The ground-state spin of Fe₄Gd₃ as a 7-site fragment of the face-centred cubic lattice

Sites 1, 2, 5 are Gd³⁺ (s = 7/2); sites 3, 4, 6, 7 are Fe³⁺ (s = 5/2). H = Σ J Sᵢ·Sⱼ over 12 bonds (model values, cm⁻¹):
J = 20 on 3–4, 3–6, 3–7, 4–6, 4–7, 6–7
J = 2 on 1–3, 1–4, 2–4, 2–6, 3–5, 5–6
Without diagonalizing, which total spin from 1/2 to 41/2 has the least energy E(S)? M is the total Sᶻ.

Bounds are rounded outwards (lower ones down, upper ones up). Differences and the percentage come from the printed bounds.

Lieb–Mattis fails on the loop 1–3–4–1, with its 3 antiferromagnetic bonds. A best collinear state turns 3, 4 down and frustrates 2–6, 3–4, 5–6, 6–7, for an energy −855 + 2×285 = −285 and |M| = 21/2. Others tie with it at |M| = 7/2.

S(A) sums the spins on the sites A, and a ⊗ b → c gives the sizes of two spins and of their sum. In a coupled state Sᵢ acts as gᵢS(A) (projection theorem), with g = 1 at first. Joining A to B adds the energy K times the product S(A)·S(B), where K = Σ J gᵢgⱼ over the bonds between them:
  Align S(1,5) to 7: g = 1/2.
  Align S(2,3) to 6: g = 5/12 for s = 5/2 and 7/12 for s = 7/2.
  Align S(4,6) to 5: g = 1/2, inner bonds 20×6.25 = 125.
  S(4,6) with S₇, 5 ⊗ 5/2 → 5/2: product (8.75 − 30 − 8.75)/2 = −15, K = 2×20×(1/2) = 20, energy −300; g scales by (30 − 15)/8.75 = 12/7 and −5/7.
  S(2,3) with S(4,6,7), 6 ⊗ 5/2 → 7/2: product (15.75 − 42 − 8.75)/2 = −17.5, K = 2×2×(7/12)×(6/7) + 2×20×(5/12)×(6/7) + 20×(−5/7)×(5/12) = 31/3, energy −1085/6; g scales by (42 − 17.5)/15.75 = 14/9 and −5/9.
  S(1,5) with S(2,3,4,6,7), 7 ⊗ 7/2 → 7/2: product (15.75 − 56 − 15.75)/2 = −28, K = 2×2×(1/2)×(35/54) + 2×2×(−10/21)×(1/2) = 65/189, energy −260/27.
So min E ≤ 125 − 300 − 1085/6 − 260/27 = −19735/54, with S = 7/2. A matrix-product state certifies E(13/2) ≤ −386.59. Any sector with a lower bound above that is out.

Split H − 35M into solvable pieces, whose minima add up to a lower bound. M′ is a piece's own M:
  2 S₃·S(1,5) − 15M′ is least at 5/2 ⊗ 7 → 13/2: 2×(−8) − 15×(13/2) = −113.5; likewise S₄·S(1,2) and S₆·S(2,5)
  10 S(3,4,6,7)² − 20M′ is least at spin 0: 10×0 − 20×0 = 0
The pieces' fields total 2×15 = 30 on 1, 2, 5; 20 + 15 = 35 on 3, 4, 6; 20 on 7. The field missing on single spins costs at most 3×5×(7/2) + 15×(5/2) = 90. Subtract the squares' s(s+1) terms, 350. The sum is −3×113.5 − 90 − 350 = −780.5, so at M = S, E(S) ≥ −780.5 + 35S. That reaches −386.59 at S ≈ 11.25, and excludes S ≥ 23/2.

A moment bound minimizes ⟨H⟩ requiring only ⟨O†O⟩ ≥ 0 for spin polynomials O of a given degree (at degree 3, scalars and vectors on connected sites), and that S² acts as S(S+1) in the moments used. Optimality adds two facts about a sector's lowest state: ⟨[H, Sᵢ·Sⱼ×Sₖ]⟩ = 0, and ⟨[O, [H, O]]⟩ ≥ 0 for O = Σ c Sᵢ·Sⱼ. Certified bounds on E(S) (costs are for S = 13/2), with a dash where one wasn't run:
S | multiplets | degree 1 (6 moments, <0.1 s) ≥ | degree 2 (56, <0.1 s) ≥ | + optimality (56, 0.2 s) ≥ | + degree 3 (273, 0.5 s) ≥ | trial ≤
1/2 | 1596 | −419.75 | −385.06 | – | – | –
3/2 | 3048 | −423.38 | −387.62 | −386.49 | – | –
5/2 | 4231 | −426.37 | −389.37 | −388.27 | – | −383.26
7/2 | 5058 | −428.84 | −390.66 | −389.75 | −386.28 | −365.46
9/2 | 5487 | −430.76 | −391.75 | −390.95 | −387.41 | −385.65
11/2 | 5528 | −432.06 | −392.72 | −391.86 | −388.17 | −386.35
13/2 | 5232 | −432.62 | −393.44 | −392.37 | −388.46 | −386.59
15/2 | 4680 | −432.24 | −393.38 | −392.25 | −388.11 | −386.22
17/2 | 3968 | −430.54 | −391.89 | −390.97 | −386.77 | −385.02
19/2 | 3192 | −426.80 | −387.74 | −387.17 | −383.52 | –
21/2 | 2436 | −419.24 | −376.43 | – | – | –
The spins not listed are already excluded.

Degree 1 removes none; degree 2 removes S = 1/2 and 21/2; optimality removes S = 3/2; degree 3 removes S = 7/2 and 19/2. E(13/2) is enclosed to 1.87 cm⁻¹ (0.48% of 386.59). The bounds don't decide among S = 5/2 and 9/2 to 17/2. The trial energy for S = 11/2 is 0.24 cm⁻¹ above that for 13/2, and E(11/2) is enclosed to 1.82. The collinear 7/2 and 21/2 are ruled out.

Uncertified mean ⟨Sᶻᵢ⟩ at M = S = 13/2 in the last relaxation (trial state in brackets): 2.25 (2.25) on {1,2,5}, −0.69 (−0.67) on {3,4,6}, 1.81 (1.77) on {7}. Over all sites they add up to M, apart from rounding.